Density-matrix bounds for H₂POH as it twists about P–O, (6e, 6o)

The model geometry is Cs, with these bond lengths in Å: P–O 1.67; O–H1 0.96; P–H2, P–H3 1.43. Angles: H2–P–O 99°, H1–O–P 110°. Dihedral: H2–P–O–H1 −133°. From there the two halves turn rigidly about P–O, until the dihedral H1–O–P–H2 is θ = 0°, 30°, 60°, 90°, 120°, 150° and 180°. At each point H is the Coulomb Hamiltonian of 6 electrons in the 6 natural orbitals of a singlet CASSCF/cc-pVDZ solution, with 10 inner orbitals kept full. This finite model is defined by its integrals in double precision, and its lower bounds say nothing about the continuum.

Orbitals at 120° (main atomic weights):
1: σ(O–H1, P–H2); P 3p 33%, O 2p 27%, H2 1s 26%
2: σ(P–O, O–H1); O 2p 62%, H1 1s 13%
3: σ(P–O, O–H, P–H); O 2p 44%, P 3p 26%
4: σ*(P–O, P–H2); P 3p 35%, H2 1s 17%, P 3s 15%, non-valence 13%
5: σ*(O–H1); H1 1s 41%, O 2p 16%, P 3p 13%, non-valence 15%
6: σ*(P–O, O–H, P–H); P 3p 38%, H2 1s 23%, H1 1s 18%

E(θ) is H's lowest singlet eigenvalue, in millihartree (mEh) from −417.335 hartree. The correlation energy will mean its depth below the restricted Hartree–Fock solution of H that is reached from Φ, the closed-shell determinant of these orbitals with most weight in that state. How do the lower bounds hold up along this path, and do MP2 or coupled cluster fall below them?

Energy bounds are rounded outwards (lower ones down, upper ones up), and MP2, CCSD and CCSD(T) energies towards E. The bounds' gaps, and the percentages that follow, come from the printed numbers.

⟨H⟩ is linear in the one- and two-electron density matrices (the moments), so its minimum under conditions that every state obeys is a lower bound, here certified in interval arithmetic. The minimizing moments are called the optimum. With annihilators a, occupations n = a†a and their total N, ⟨B†B⟩ ≥ 0 for any linear combination B of monomials aa (D), a†a† (Q) or a†a (G). For aaa (T1) or a†aa (T2), the three-electron terms cancel in ⟨B†B + BB†⟩ ≥ 0. The moments are spin-invariant, and obey the sum rules ⟨X(N − 6)⟩ = ⟨XS_z⟩ = 0 for X = 1 or a†a.

Full CI gives the trial state Ψ, which is numerically exact, so the gaps below are the lower bounds' own slack.
θ | natural occupations | weight of Φ | correlation energy | E ≤
0° | 1.98 1.98 1.98 0.03 0.02 0.02 | 0.97 | 66.8 | −69.018
30° | 1.98 1.98 1.98 0.03 0.02 0.02 | 0.97 | 66.8 | −71.944
60° | 1.98 1.98 1.98 0.02 0.02 0.02 | 0.97 | 66.7 | −72.062
90° | 1.98 1.98 1.98 0.02 0.02 0.02 | 0.97 | 66.5 | −69.181
120° | 1.98 1.98 1.98 0.02 0.02 0.02 | 0.97 | 66.6 | −67.100
150° | 1.98 1.98 1.98 0.02 0.02 0.02 | 0.97 | 66.9 | −68.023
180° | 1.98 1.98 1.98 0.02 0.02 0.02 | 0.97 | 66.9 | −70.483

Lower bounds, with each gap as a share of the correlation energy:
θ | DQ | DQG | DQG+T1 | DQG+T1+T2
0° | −195.7 (190%) | −71.46 (3.7%) | −69.595 (0.86%) | −69.131 (0.17%)
30° | −197.4 (188%) | −74.21 (3.4%) | −72.498 (0.83%) | −72.054 (0.16%)
60° | −195.1 (184%) | −74.039 (3.0%) | −72.577 (0.77%) | −72.166 (0.16%)
90° | −190.2 (182%) | −71.033 (2.8%) | −69.670 (0.74%) | −69.280 (0.15%)
120° | −187.5 (181%) | −69.19 (3.1%) | −67.607 (0.76%) | −67.204 (0.16%)
150° | −188.5 (180%) | −70.50 (3.7%) | −68.558 (0.80%) | −68.132 (0.16%)
180° | −190.7 (180%) | −73.08 (3.9%) | −71.024 (0.81%) | −70.591 (0.16%)
mean seconds | 0.08 | 0.2 | 0.3 | 1.9

Next is the DQG optimum, uncertified. An eigenvalue is the least value of a condition's mean square over B with coefficients of norm 1 (– if above −10⁻⁵).
θ | DQG gap | largest difference from Ψ's occupations | T1 eigenvalue | T2 eigenvalue | gap closed by T1
0° | 2.442 | 0.0017 | −0.0025 | −0.0041 | 76%
30° | 2.266 | 0.0016 | −0.0024 | −0.0041 | 76%
60° | 1.977 | 0.0015 | −0.0025 | −0.0044 | 74%
90° | 1.852 | 0.0015 | −0.0025 | −0.0086 | 74%
120° | 2.09 | 0.0017 | −0.0025 | −0.0039 | 76%
150° | 2.477 | 0.0020 | −0.0027 | −0.0041 | 78%
180° | 2.597 | 0.0020 | −0.0028 | −0.0042 | 79%

At 120°, Ψ has the leading weights |222000⟩ 0.967, |121101⟩ 0.0041, |202020⟩ 0.0030 (digits are occupations of that point's natural orbitals, in order). The DQG optimum violates T1, for example on orbitals 2 [σ(P–O, O–H1)], 3 [σ(P–O, O–H, P–H)], 4 [σ*(P–O, P–H2)] and 5 [σ*(O–H1)]. Take B₁ = a₅↑a₃↓a₃↑, B₂ = a₄↑a₂↓a₂↑ and B₃ = a₅↑a₂↓a₂↑, with {B₁†, B₂} = 0 (braces are anticommutators).
rounded mean of | Ψ | DQG
{B₁†, B₁} = n₃↑n₃↓n₅↑ + (1−n₃↑)(1−n₃↓)(1−n₅↑) = 1 − n₃↑ − n₃↓ − n₅↑ + n₃↑n₃↓ + n₃↑n₅↑ + n₃↓n₅↑ | 0.01117 | 0.01085
{B₂†, B₂} = n₂↑n₂↓n₄↑ + (1−n₂↑)(1−n₂↓)(1−n₄↑) | 0.01011 | 0.00857
{B₃†, B₃} = n₂↑n₂↓n₅↑ + (1−n₂↑)(1−n₂↓)(1−n₅↑) | 0.00449 | 0.00312
{B₁†, B₃} = [n₅↑ + (1−n₅↑)]a†₃↑a†₃↓a₂↓a₂↑ = a†₃↑a†₃↓a₂↓a₂↑ | 0.00243 | 0.00306
{B₂†, B₃} = [n₂↑n₂↓ − (1−n₂↑)(1−n₂↓)]a†₄↑a₅↑ = −(1 − n₂↑ − n₂↓)a†₄↑a₅↑ | −0.00529 | −0.00515
For B = B₁ − 2B₂ − 3B₃, the last column gives ⟨B†B + BB†⟩ = 0.01085 + 4×0.00857 + 9×0.00312 − 6×0.00306 − 12×0.00515 = −0.00695, against 0.01396 in Ψ. Alone, this 3×3 block gains next to nothing.

That optimum also violates T2, for example on orbitals 1 [σ(O–H1, P–H2)], 2 [σ(P–O, O–H1)], 3 [σ(P–O, O–H, P–H)], 4 [σ*(P–O, P–H2)], 5 [σ*(O–H1)] and 6 [σ*(P–O, O–H, P–H)]. Take B₁ = a†₂↓a₅↑a₃↑, B₂ = a†₃↓a₄↑a₂↑, B₃ = a†₂↓a₄↑a₃↑ and B₄ = a†₂↓a₆↑a₁↑, with {B₁†, B₂} = {B₂†, B₄} = 0.
rounded mean of | Ψ | DQG
{B₁†, B₁} = (1−n₂↓)n₃↑n₅↑ + n₂↓(1−n₃↑)(1−n₅↑) = n₂↓ − n₂↓n₃↑ − n₂↓n₅↑ + n₃↑n₅↑ | 0.01186 | 0.01095
{B₂†, B₂} = n₂↑(1−n₃↓)n₄↑ + (1−n₂↑)n₃↓(1−n₄↑) | 0.00880 | 0.00755
{B₃†, B₃} = (1−n₂↓)n₃↑n₄↑ + n₂↓(1−n₃↑)(1−n₄↑) | 0.00726 | 0.00713
{B₄†, B₄} = n₁↑(1−n₂↓)n₆↑ + (1−n₁↑)n₂↓(1−n₆↑) | 0.00571 | 0.00487
{B₁†, B₃} = [(1−n₂↓)n₃↑ − n₂↓(1−n₃↑)]a†₅↑a₄↑ = −(n₂↓ − n₃↑)a†₅↑a₄↑ | 0.00321 | 0.00331
{B₁†, B₄} = [(1−n₂↓) + n₂↓]a†₃↑a†₅↑a₆↑a₁↑ = a†₃↑a†₅↑a₆↑a₁↑ | 0.00314 | 0.00316
{B₂†, B₃} = −[n₄↑ + (1−n₄↑)]a†₂↑a†₂↓a₃↓a₃↑ = −a†₂↑a†₂↓a₃↓a₃↑ | −0.00243 | −0.00306
{B₃†, B₄} = [(1−n₂↓) + n₂↓]a†₃↑a†₄↑a₆↑a₁↑ = a†₃↑a†₄↑a₆↑a₁↑ | −0.00382 | −0.00395
For B = B₁ − B₂ − 2B₃ − 2B₄, the last column gives ⟨B†B + BB†⟩ = 0.01095 + 0.00755 + 4×0.00713 + 4×0.00487 − 4×0.00331 − 4×0.00316 − 4×0.00306 − 8×0.00395 = −0.00322, against 0.00686 in Ψ. Alone, this 4×4 block gains next to nothing.

At 180°, where the DQG gap is largest in mEh, Ψ has the leading weights |222000⟩ 0.967, |121011⟩ 0.0043, |121101⟩ 0.0028. The DQG optimum violates T1, for example on orbitals 1 [σ(O–H1, P–H2)], 2 [σ(P–O)], 3 [σ(P–O, O–H, P–H)], 4 [σ*(P–O, P–H2)] and 5 [σ*(O–H1)]. Take B₁ = a₄↑a₃↑a₁↑, B₂ = a₅↑a₃↑a₂↑ and B₃ = a₄↑a₂↑a₁↑.
rounded mean of | Ψ | DQG
{B₁†, B₁} = n₁↑n₃↑n₄↑ + (1−n₁↑)(1−n₃↑)(1−n₄↑) = 1 − n₁↑ − n₃↑ − n₄↑ + n₁↑n₃↑ + n₁↑n₄↑ + n₃↑n₄↑ | 0.00550 | 0.00435
{B₂†, B₂} = n₂↑n₃↑n₅↑ + (1−n₂↑)(1−n₃↑)(1−n₅↑) | 0.00309 | 0.00251
{B₃†, B₃} = n₁↑n₂↑n₄↑ + (1−n₁↑)(1−n₂↑)(1−n₄↑) | 0.00309 | 0.00210
{B₁†, B₂} = [n₃↑ + (1−n₃↑)]a†₁↑a†₄↑a₅↑a₂↑ = a†₁↑a†₄↑a₅↑a₂↑ | −0.00291 | −0.00319
{B₁†, B₃} = [n₁↑n₄↑ − (1−n₁↑)(1−n₄↑)]a†₃↑a₂↑ = −(1 − n₁↑ − n₄↑)a†₃↑a₂↑ | 0.00214 | 0.00230
{B₂†, B₃} = −[n₂↑ + (1−n₂↑)]a†₃↑a†₅↑a₄↑a₁↑ = −a†₃↑a†₅↑a₄↑a₁↑ | 0.00008 | −0.00048
For B = B₁ + B₂ − B₃, the last column gives ⟨B†B + BB†⟩ = 0.00435 + 0.00251 + 0.00210 − 2×0.00319 − 2×0.00230 + 2×0.00048 = −0.00106, against 0.00142 in Ψ. Alone, this 3×3 block gains next to nothing.

That optimum also violates T2, for example on orbitals 2 [σ(P–O)], 3 [σ(P–O, O–H, P–H)], 4 [σ*(P–O, P–H2)], 5 [σ*(O–H1)] and 6 [σ*(P–O, O–H, P–H)]. Take B₁ = a†₄↓a₆↑a₂↑, B₂ = a†₆↓a₄↑a₃↑, B₃ = a†₄↓a₅↑a₂↑ and B₄ = a†₄↓a₄↑a₂↑, with {B₁†, B₂} = {B₂†, B₃} = 0.
rounded mean of | Ψ | DQG
{B₁†, B₁} = n₂↑(1−n₄↓)n₆↑ + (1−n₂↑)n₄↓(1−n₆↑) = n₄↓ − n₂↑n₄↓ + n₂↑n₆↑ − n₄↓n₆↑ | 0.01080 | 0.01073
{B₂†, B₂} = n₃↑n₄↑(1−n₆↓) + (1−n₃↑)(1−n₄↑)n₆↓ | 0.00989 | 0.01057
{B₃†, B₃} = n₂↑(1−n₄↓)n₅↑ + (1−n₂↑)n₄↓(1−n₅↑) | 0.00920 | 0.00773
{B₄†, B₄} = n₂↑n₄↑(1−n₄↓) + (1−n₂↑)(1−n₄↑)n₄↓ | 0.00480 | 0.00267
{B₁†, B₃} = [n₂↑(1−n₄↓) − (1−n₂↑)n₄↓]a†₆↑a₅↑ = (n₂↑ − n₄↓)a†₆↑a₅↑ | −0.00209 | −0.00205
{B₁†, B₄} = [n₂↑(1−n₄↓) − (1−n₂↑)n₄↓]a†₆↑a₄↑ = (n₂↑ − n₄↓)a†₆↑a₄↑ | 0.00270 | 0.00165
{B₂†, B₄} = −[n₄↑ + (1−n₄↑)]a†₃↑a†₄↓a₆↓a₂↑ = −a†₃↑a†₄↓a₆↓a₂↑ | 0.00223 | 0.00277
{B₃†, B₄} = [n₂↑(1−n₄↓) − (1−n₂↑)n₄↓]a†₅↑a₄↑ = (n₂↑ − n₄↓)a†₅↑a₄↑ | 0.00459 | 0.00387
For B = B₁ + B₂ + 2B₃ − 3B₄, the last column gives ⟨B†B + BB†⟩ = 0.01073 + 0.01057 + 4×0.00773 + 9×0.00267 − 4×0.00205 − 6×0.00165 − 6×0.00277 − 12×0.00387 = −0.00491, against 0.00767 in Ψ. Alone, this 4×4 block gains next to nothing.

MP2, CCSD (iterated from the CISD amplitudes) and CCSD(T) are floating-point values for the same H, on the restricted Hartree–Fock solution that Φ relaxes to.
θ | HOMO–LUMO gap (hartree) | MP2 | CCSD | CCSD(T)
0° | 1.06 | −53.1 | −68.874 | −68.925
30° | 1.07 | −56.0 | −71.811 | −71.853
60° | 1.08 | −56.2 | −71.947 | −71.976
90° | 1.08 | −53.3 | −69.077 | −69.098
120° | 1.07 | −51.2 | −66.990 | −67.016
150° | 1.06 | −52.1 | −67.899 | −67.935
180° | 1.07 | −54.5 | −70.356 | −70.394
All the values shown lie above the upper bounds, and so above E.

One point's lower bound and another's upper bound enclose E(120°) − E(60°), which the trial energies put at 4.962.
conditions | at least | at most | width over that
DQG | −69.19 − (−72.062) = 2.872 | −67.100 − (−74.039) = 6.939 | 82%
DQG+T1 | −67.607 − (−72.062) = 4.455 | −67.100 − (−72.577) = 5.477 | 21%
DQG+T1+T2 | −67.204 − (−72.062) = 4.858 | −67.100 − (−72.166) = 5.066 | 4.2%
DQG+T1+T2 proves that 60° is the lowest of these points in this orbital space, whereas DQG+T1 cannot rule out 30°.